Glauber dynamics of the three-state Potts model on the diamond lattice

Every site of the diamond lattice (each site has 4 neighbours) has a colour a, b or c. A configuration's weight has a factor 3/2 per bond with equal colours and 1/2 per a. At rate 1 each site is redrawn given the rest. Bound the generator's least nonzero decay rate Δ, for all large periodic systems whose sides are multiples of 6 cells.

All bounds and ranges are rounded outwards (lower limits down, upper ones up). The percentage width comes from the printed bounds.

Dobrushin's bound. A one-site difference between two coupled copies heals at rate 1. It spreads to a neighbour no faster than its influence, the total variation by which it changes that neighbour's law. So Δ ≥ 1 − Σ influence. Throughout, outside neighbours are treated as independent, even if shared or adjacent, which only adds cases. A site's law, as one neighbour (the partner) changes, with one row for each value of its odds, up to symmetry:
other neighbours | odds a:b:c without the partner | odds if the partner is a, b, c | influence
aaa | 27:16:16 | 81:32:32, 27:24:16, 27:16:24 | 1512/9715
aab | 9:12:8 | 27:24:16, 9:18:8, 3:4:4 | 366/2345
abc | 1:2:2 | 3:4:4, 1:3:2, 1:2:3 | 1/6
abb | 3:9:4 | 9:18:8, 6:27:8, 1:3:2 | 13/82
bbc | 2:9:6 | 1:3:2, 4:27:12, 2:9:9 | 153/860
bbb | 4:27:8 | 6:27:8, 8:81:16, 4:27:12 | 216/1505
Here 1 − (4·153/860) gives Δ ≥ 62/215.

Pairs. Minus the generator is a sum H of projectors hₓ = 1 − (conditional average over site x), which commute unless adjacent, so H² ≥ H + Σ{h,h′} over bonds. Also {h,h′} ≥ −c(h + h′), with c the two sites' maximal correlation given the rest. The largest distinct values:
their odds without each other | joint weights | c²
3:9:4, 2:9:6 | [[18,54,36], [36,243,108], [16,72,72]] | 0.0263
3:9:4, 2:6:9 | [[9,18,27], [18,81,81], [8,24,54]] | 0.0258
1:2:2, 1:2:2 | [[3,4,4], [4,12,8], [4,8,12]] | 1/36
1:2:2, 2:9:6 | [[3,9,6], [4,27,12], [4,18,18]] | 0.0291
2:9:6, 2:9:6 | [[4,12,8], [12,81,36], [8,36,36]] | 0.0305
2:9:6, 2:6:9 | [[2,4,6], [6,27,27], [4,12,27]] | 0.0304
So c ≤ 0.1747. Then 1 − (4·0.1747) gives Δ ≥ 0.3012.

The coefficient of h may depend on the other sites, which h leaves alone. An exact check shows {h,h′} + ah + a′h′ ≥ 0 with these a, listed by the site's odds without its partner, for partner a, b, c:
27:16:16 → 0.17, 0.15, 0.15; 9:12:8 → 0.18, 0.17, 0.12; 9:8:12 → 0.18, 0.12, 0.17; 3:9:4 → 0.17, 0.17, 0.14; 4:27:8 → 0.17, 0.17, 0.13; 4:8:27 → 0.17, 0.13, 0.17; 1:2:2 → 0.22, 0.16, 0.16; 3:4:9 → 0.17, 0.14, 0.17; 2:9:6 → 0.22, 0.18, 0.17; 2:6:9 → 0.22, 0.17, 0.18
Over its bonds, a site's a add up, for example, to 0.15 + 3·0.18 = 0.69 amid aaac; 0.12 + 0.12 + 2·0.22 = 0.68 amid aabc; 3·0.17 + 0.17 = 0.68 amid abbb; 0.14 + 2·0.16 + 0.22 = 0.68 amid abbc; 2·0.16 + 0.14 + 0.22 = 0.68 amid abcc; 0.13 + 3·0.18 = 0.67 amid bbbc; 2·0.17 + 2·0.17 = 0.68 amid bbcc; 0.13 + 3·0.18 = 0.67 amid bccc. The largest possible sum is 0.69, so Δ ≥ 0.31.

Clusters. A semidefinite program shares the products in H² among the bonds and the connected sets of k sites, so that each set's Σb{h,h′} + Σah is ≥ 0 for every boundary. Then Δ ≥ 1 − Σa, summed over the sets that contain a site.
k | shapes | boundary cases | Δ ≥ (each a constant) | Δ ≥ (each a depends on the neighbours) | unknowns in the latter | seconds
2 | 1 | 55 | 0.3012 | 0.339 | 30 | 0.08
3 | 1 | 385 | 0.303 | 0.347 | 98 | 7
Without the positive products of non-neighbours, k = 3 gives 0.345.

Upper bound. Δ ≤ ⟨H²⟩/⟨H⟩ for any test function. Take Σεₓuₓ, with u = 0, 1, −1 on a, b, c and ε of one sign. With dₓ = hₓuₓ, the ratio is 1 + 2Σ_bonds Re(ε*ε′)⟨dd′⟩/Σ_sites |ε|²⟨d²⟩. Each average lies between its extremes over all boundary conditions of a surrounding patch:
patch | ⟨d²⟩ | ⟨dd′⟩ | Δ ≤
8 sites (0.04 s) | 0.708 to 0.794 | −0.13 to −0.106 | 0.466
10 sites (0.1 s) | 0.72 to 0.791 | −0.13 to −0.108 | 0.454
12 sites (0.5 s) | 0.73 to 0.787 | −0.129 to −0.11 | 0.441
Per cell, the last is 1 + (−8·0.11)/(2·0.787). So 0.347 ≤ Δ ≤ 0.441, a width of 21% of the upper bound.